Saturation field of competing exchange on an eight-coordinated tetragonal net, J = (−1, 1, 0.4)

Spins 1/2 sit on an infinite eight-coordinated tetragonal net. Its 3D cell has four sites (A1 to A4), and A2(−1,1,0) is A2 shifted by (−1,1,0) cells. Each cell's 16 bonds form three symmetry classes:
class 1, J₁ = −1: A1–A2, A1–A2(−1,1,0), A3–A4, A3–A4(1,1,0) (making chains)
class 2, J₂ = 1: A1–A3, A1–A3(−1,0,−1), A1–A4(0,1,0), A1–A4(0,0,−1), A2–A3(0,−1,0), A2–A3(0,0,−1), A2–A4, A2–A4(1,0,−1) (making separate nets)
class 3, J₃ = 0.4: A1–A1(0,0,1), A2–A2(0,0,1), A3–A3(0,0,1), A4–A4(0,0,1) (making chains)
H = Σ J Sᵢ·Sⱼ − h Σ Sᶻᵢ counts each bond once, with ħ = 1. Bound h*, the least h at which the fully polarized state is a ground state.

Bounds are rounded outwards (lower ones down, upper ones up), and a tiny safety margin can shift even round values. Gaps come from the printed bounds.

Let p₁, p₂, p₃ average the singlet projector Π = 1/4 − S·S by class, and n average ν = 1/2 − Sᶻ. A cell's energy exceeds the polarized state's by 4p₁ − 8p₂ − 1.6 p₃ + 4hn. Since 0 ≤ Πᵢⱼ ≤ νᵢ + νⱼ, and the antiferromagnetic couplings sum to 4.8 at A1, h* ≤ 4.8.

Give a magnon, or one flipped spin, the amplitudes u = 1, 1, −1, −1 on A1, A2, A3, A4 in every cell. A bond's Π is then (Δu)²/2, and by class Σ(Δu)² is 0, 8 × 2² = 32 and 0. So h* ≥ 32/(2 × 4) = 4.

A search for compact bound states of two, three or four magnons found none that beats one magnon.

Spread the coefficients of 4p₁ − 8p₂ − 1.6 p₃ + 4hn over a cluster to make an operator W, perhaps with added terms whose weights cancel over equivalent places. If W ≥ 0, then summing its symmetry copies shows that no state lies below the polarized one, so h* ≤ h. Here is one of 12 clusters tried with tuned weights, the best trade-off of bound and simplicity in its size range:
I, a square with two of its 22 neighbours: A1, A2, A2(0,0,1), A1(0,0,1), A3, A4
The table has the best h at which a search by Newton's method certified each, to 0.001, with the number of free weights in brackets.
cluster | sites | equal weights | tuned weights | added pair terms | added three-site terms | gap relative to 4.000 | seconds
I | 6 | 4.501 | 4.001 (2) | 4.001 (4) | 4.001 (8) | 0.025% | 1

At h = 4.01, number the sites of I from 1 to 6 and share out these weights evenly:
Π, class 1, total 4: 2.7 over 1–2, 3–4; 1.3 over 5–6
Π, class 2, total −8: −8 over 1–5, 2–6, 3–5, 4–6
Π, class 3, total −1.6: −1.6 over 1–4, 2–3
ν, total 16.04: 8.04 over 1, 2, 3, 4; 8 over 5, 6
With 1 to 6 flipped spins, W's lowest levels are 0.0067, 0.16, 1.7, 3.1, 9.5, 16. Interval Cholesky factorization proves W ≥ 0.0066 outside the polarized state, where it vanishes, so h* ≤ 4.01. The table's 4.001 comes from a separate certificate at that h, with the weights tuned to seven decimals.

The best upper bound is the table's entry for I with tuned weights, whose certificate isn't printed. So 4.000 ≤ h* ≤ 4.001. The two sides are only 0.001 apart.